Sum-rule bounds on the π polarizability of NHCHCHO

C₂H₃NO is the planar all-trans zigzag NH–CH–CH–O, numbered 1 to 4 in that order. Its chain bonds lie in the yz plane at ±30° to +y, with the even atoms towards +z, and all its angles are 120°, with the zigzag continued by the H on N1. It has N1–C2 = 1.27, C2–C3 = 1.49, C3–O4 = 1.21, N–H = 1.01 and C–H = 1.09 Å. Ĥ is the Coulomb Hamiltonian of 4 π electrons (26 more are frozen) in 4 orbitals: π₁² π₂² of Hartree–Fock (RHF) in cc-pVDZ, and the 2 virtual π combinations closest to the STO-3G space. Its rounded integrals define a finite-basis problem, not the continuum one. Energies are in Eh, with totals counted from E(RHF) = −206.772 Eh. The Fock levels are π₁ −0.555 (45% on O4), π₂ −0.453 (47% on N1), π₃ 0.156 and π₄ 0.335. Percentages are uncertified weights of orbitals on atoms and, below, of vectors in excitations i → a of the RHF determinant (only the largest are listed).

ψ is the lowest of 20 ¹A′ states (in Cs). An excited state n, at ω above it, has strength s = |⟨n|Y|ψ⟩|², where Y sums the electrons' coordinates. Bound α_yy = 2Σs/ω, and likewise α_zz, in atomic units, from the sums m_k = Σsωᵏ, which are expectation values in ψ, and a sharp floor under ω. Bounds are rounded outwards. Widths are taken from the printed bounds; other table entries, intermediate steps and diagnostics use unrounded values.

Y takes ψ into 19 excited ¹A′ states, as 82% π₂ → π₃, 6.2% π₁ → π₄ and 5.8% π₁ → π₃. The lowest (25% π₁ → π₃) has ω ≥ Δ = 0.391. Both ψ and Δ come from an untimed diagonalization, and are then verified. The sums are m₀ = 3.01823, m₁ = 1.41040, m₂ = 0.670554 and m₃ = 0.328433. Putting every ω at Δ gives Unsöld's α_yy ≤ 2m₀/Δ = 6.0365/0.391 ≈ 15.5. The mean is a₁ = m₁/m₀ = 0.46729, so by convexity α_yy ≥ 6.0365/0.46729 ≈ 12.91. With the variance b₁² = m₂/m₀ − a₁² ≈ 0.00380, the worst case is a 2×2 matrix with elements a₁, b₁ and a* that has one level at Δ. That needs a* = 0.391 + 0.00380/(0.46729 − 0.391) ≈ 0.441, so α_yy ≤ 6.0365/(0.46729 − 0.00380/0.4409) ≈ 13.17. From m₃ the true element is a₂ ≈ 0.8465, and 6.0365/(0.46729 − 0.00380/0.8465) ≈ 13.043 is a lower bound again. In general the sums through m_2k fix k Lanczos steps, and α_yy = 2m₀/(a₁ − b₁²/(a₂ − b₂²/…)). As the derivatives of 1/ω alternate in sign, this is too low when cut off after a_k (Gauss), and too high when closed by the a* that puts a pole at Δ (Radau):
k | a_k | b_k | a* | α_yy ≥ | ≤ | width/middle
1 | 0.4673 | 0.06168 | 0.4409 | 12.91 | 13.17 | 2.0%
2 | 0.8465 | 0.2324 | 0.5241 | 13.043 | 13.061 | 0.14%
3 | 1.008 | 0.2912 | 0.5662 | 13.0519 | 13.0536 | 0.013%

The 3 steps take 0.3 ms. At k = 2, Gauss puts the rounded strengths 2.944 at 0.458 and 0.074 at 0.856, and Radau 0.420 at 0.391, 2.564 at 0.473 and 0.035 at 0.974. The uncertified spectrum's main lines are 0.0121 at 0.391 (25% π₁ → π₃), 2.82 at 0.454 (86% π₂ → π₃) and 0.146 at 0.628 (35% π₁ → π₄). Radau's pole at Δ gives 16% of its bound, but the real level only 0.47% of α_yy. The upper side has 47% of the unrounded slack. The oscillator strengths sum to 2m₁ = 2.82, against 4 active electrons.

Z takes ψ into 19 excited ¹A′ states, as 53% π₁ → π₄, 29% π₂ → π₃ and 9.6% π₂ → π₄. The lowest (25% π₁ → π₃) has ω ≥ Δ = 0.391. Here m₀ = 0.8572, so α_zz ≤ 1.714/0.391 ≈ 4.39, and then:
k | a_k | b_k | a* | α_zz ≥ | ≤ | width/middle
1 | 0.5767 | 0.1064 | 0.4519 | 2.97 | 3.11 | 4.6%
2 | 0.6529 | 0.2356 | 0.6673 | 3.064 | 3.079 | 0.49%
3 | 1.081 | 0.3032 | 0.6131 | 3.0729 | 3.0744 | 0.049%

By each table's last row, the difference α_yy − α_zz lies in [9.9775, 9.9807], and its sign is settled at k = 1. At a frequency ν < 0.391, 2/ω becomes 1/(ω − ν) + 1/(ω + ν). At k = 3, the ν² coefficient of α_yy lies in [62.04, 62.17], and α_yy(ν) in:
ν | k = 1 | k = 2 | k = 3
0.12 | [13.82, 14.20] | [13.997, 14.032] | [14.0118, 14.0159]
0.23 | [17.0, 18.2] | [17.40, 17.57] | [17.454, 17.481]
0.35 | [29.4, 43.8] | [31.2, 34.9] | [31.6, 32.7]

Changing N1–C2 from 1.27 Å, with new orbitals:
N1–C2 | Δ | m₀ | a₁ | b₁ | α_yy at k = 1 | at k = 3
1.10 Å | 0.481 | 2.754 | 0.5224 | 0.0768 | [10.54, 10.74] | [10.7031, 10.7040]
1.40 Å | 0.338 | 3.159 | 0.4381 | 0.0645 | [14.42, 14.80] | [14.6028, 14.6057]
1.50 Å | 0.306 | 3.218 | 0.4224 | 0.0689 | [15.23, 15.75] | [15.4752, 15.4795]

So α_yy rises at each step from 1.10 Å to 1.50 Å.